Quantum Max Cut on a graph with 10 vertices and 18 edges

On 10 qubits, hᵢⱼ = (1 − SWAPᵢⱼ)/2 projects on a singlet. Bound the top eigenvalue λ of Σ hᵢⱼ over the 18 edges 1–2, 1–3, 1–4, 2–3, 2–5, 2–10, 3–4, 3–8, 4–5, 4–7, 5–6, 6–7, 6–10, 7–8, 7–9, 8–9, 8–10, 9–10.

Bounds are rounded outwards (lower ones down, upper ones up). Percentages come from the printed bounds, and the share of λ that the matching achieves is rounded down.

Any state's score bounds λ from below. A maximum cut, {1,3,5,7,10} | {2,4,6,8,9}, misses 1–3, 8–9, and scores 16/2 as a product state. Singlets on the matching 1–4, 2–10, 3–8, 5–6, 7–9 leave 1/4 on the other edges, and score 5 + 13/4 = 8.25.

From above, a star of d edges has Σh ≤ (d+1)/2, so the positive parts of 2⟨h⟩ − 1 form a fractional matching. Its dual, yᵢ + yⱼ ≥ 1 with y = 1/2 on every vertex, gives λ ≤ (18 + 5)/2 = 11.5.

Squares of Hermitian operators are nonnegative, and expand by h² = h and {hᵢⱼ, hᵢₖ} = (hᵢⱼ + hᵢₖ − hⱼₖ)/2. Images are under the 4 symmetries generated by (2 4)(7 10) and (1 9)(2 7)(3 8)(4 10)(5 6).
  (5 − 3(h₁,₂ + h₁,₃ + h₁,₄))² = 25 − 12(h₁,₂ + h₁,₃ + h₁,₄) − 4.5(h₂,₃ + h₂,₄ + h₃,₄), weight 4, 2 images
  (8 − 4h₁,₂ − 3(h₂,₃ + h₂,₅ + h₂,₁₀))² = 64 − 30h₁,₂ − 24(h₂,₃ + h₂,₅ + h₂,₁₀) − 6(h₁,₃ + h₁,₅ + h₁,₁₀) − 4.5(h₃,₅ + h₃,₁₀ + h₅,₁₀), weight 5, 4 images
  (3 − (h₁,₃ + h₂,₃ + h₃,₄) − 2h₃,₈)² = 9 − 3(h₁,₃ + h₂,₃ + h₃,₄) − 5h₃,₈ − 0.5(h₁,₂ + h₁,₄ + h₂,₄) − (h₁,₈ + h₂,₈ + h₄,₈), weight 24, 2 images
  (2 − (h₂,₅ + h₄,₅ + h₅,₆))² = 4 − 2(h₂,₅ + h₄,₅ + h₅,₆) − 0.5(h₂,₄ + h₂,₆ + h₄,₆), weight 60, 2 images
  (3 − 2(h₁,₂ + h₁,₃ + h₂,₃))² = 9 − 6(h₁,₂ + h₁,₃ + h₂,₃), weight 5, 4 images
The weighted sum is ≥ 0, with constant 2×4×25 + 4×5×64 + 2×24×9 + 2×60×4 + 4×5×9 = 2572. Dropping non-edges, each coefficient of −h should reach 240:
  1–2, 1–4, 7–9, 9–10: 4×12 + 5×30 + 24×0.5 + 5×6 = 240
  1–3, 8–9: 4×12 + 4×5×6 + 24×3 = 240
  2–3, 3–4, 7–8, 8–10: 4×4.5 + 5×24 + 24×3 + 5×6 = 240
  2–5, 4–5, 6–7, 6–10: 5×24 + 60×2 = 240
  2–10, 4–7: 2×5×24 = 240
  3–8: 2×24×5 = 240
  5–6: 2×60×2 = 240
So λ ≤ 2572/240 < 10.7167.

Diagonalization certifies 10.13590 ≤ λ ≤ 10.13591. Measured from the lower end, the stars are 13% off and these squares 5.7%. At level k of a hierarchy, a semidefinite program finds the best sum of squares of degree-k polynomials in Paulis or swaps:
  Pauli level 1 (18 moments): λ ≤ 15.0001, 48% off
  swap level 1 (210 moments, 0.1 s): λ ≤ 10.2425, 1.1% off
  Pauli level 2 (210 moments, 0.3 s): λ ≤ 10.1756, 0.39% off
  swap level 1 plus products of two edges (902 moments, 2 s): λ ≤ 10.13591, <0.001% off

Uncertified ⟨h⟩ at swap level 1 (in brackets, the top eigenstate), for one edge of each symmetry class: 0.67 (0.69) on 1–2, 0.17 (0.09) on 1–3, 0.52 (0.53) on 2–3, 0.62 (0.61) on 2–5, 0.57 (0.56) on 2–10, 0.81 (0.81) on 3–8, 0.71 (0.69) on 5–6. The relaxation puts 12.003 on the 36 pairs within {1…8,10}, where a total spin ≥ 1/2 allows (9 − 1)(9 + 3)/8 = 12. That constraint with its symmetry images gains almost nothing.

Total spin 5 scores 0. For each lower total spin S, the top eigenvalue, and its bound from swap level 1 with ⟨hS²⟩ = S(S+1)⟨h⟩ imposed:
  S = 4, irrep [9,1], dimension 10 − 1 = 9: x/2 ≈ 3.443, where x⁴ − 17x³ + 100x² − 234x + 172 = 0; bound 3.448
  S = 3, irrep [8,2], dimension 45 − 10 = 35: 6.307; bound 6.434
  S = 2, irrep [7,3], dimension 120 − 45 = 75: 8.346; bound 8.517
  S = 1, irrep [6,4], dimension 210 − 120 = 90: 9.639; bound 9.787
  S = 0, irrep [5,5], dimension 252 − 210 = 42: 10.136; bound 10.240
Only S = 0 has a bound reaching λ.

By the printed squares alone, the matching achieves 8.25/10.7167 ≥ 76.9% of λ.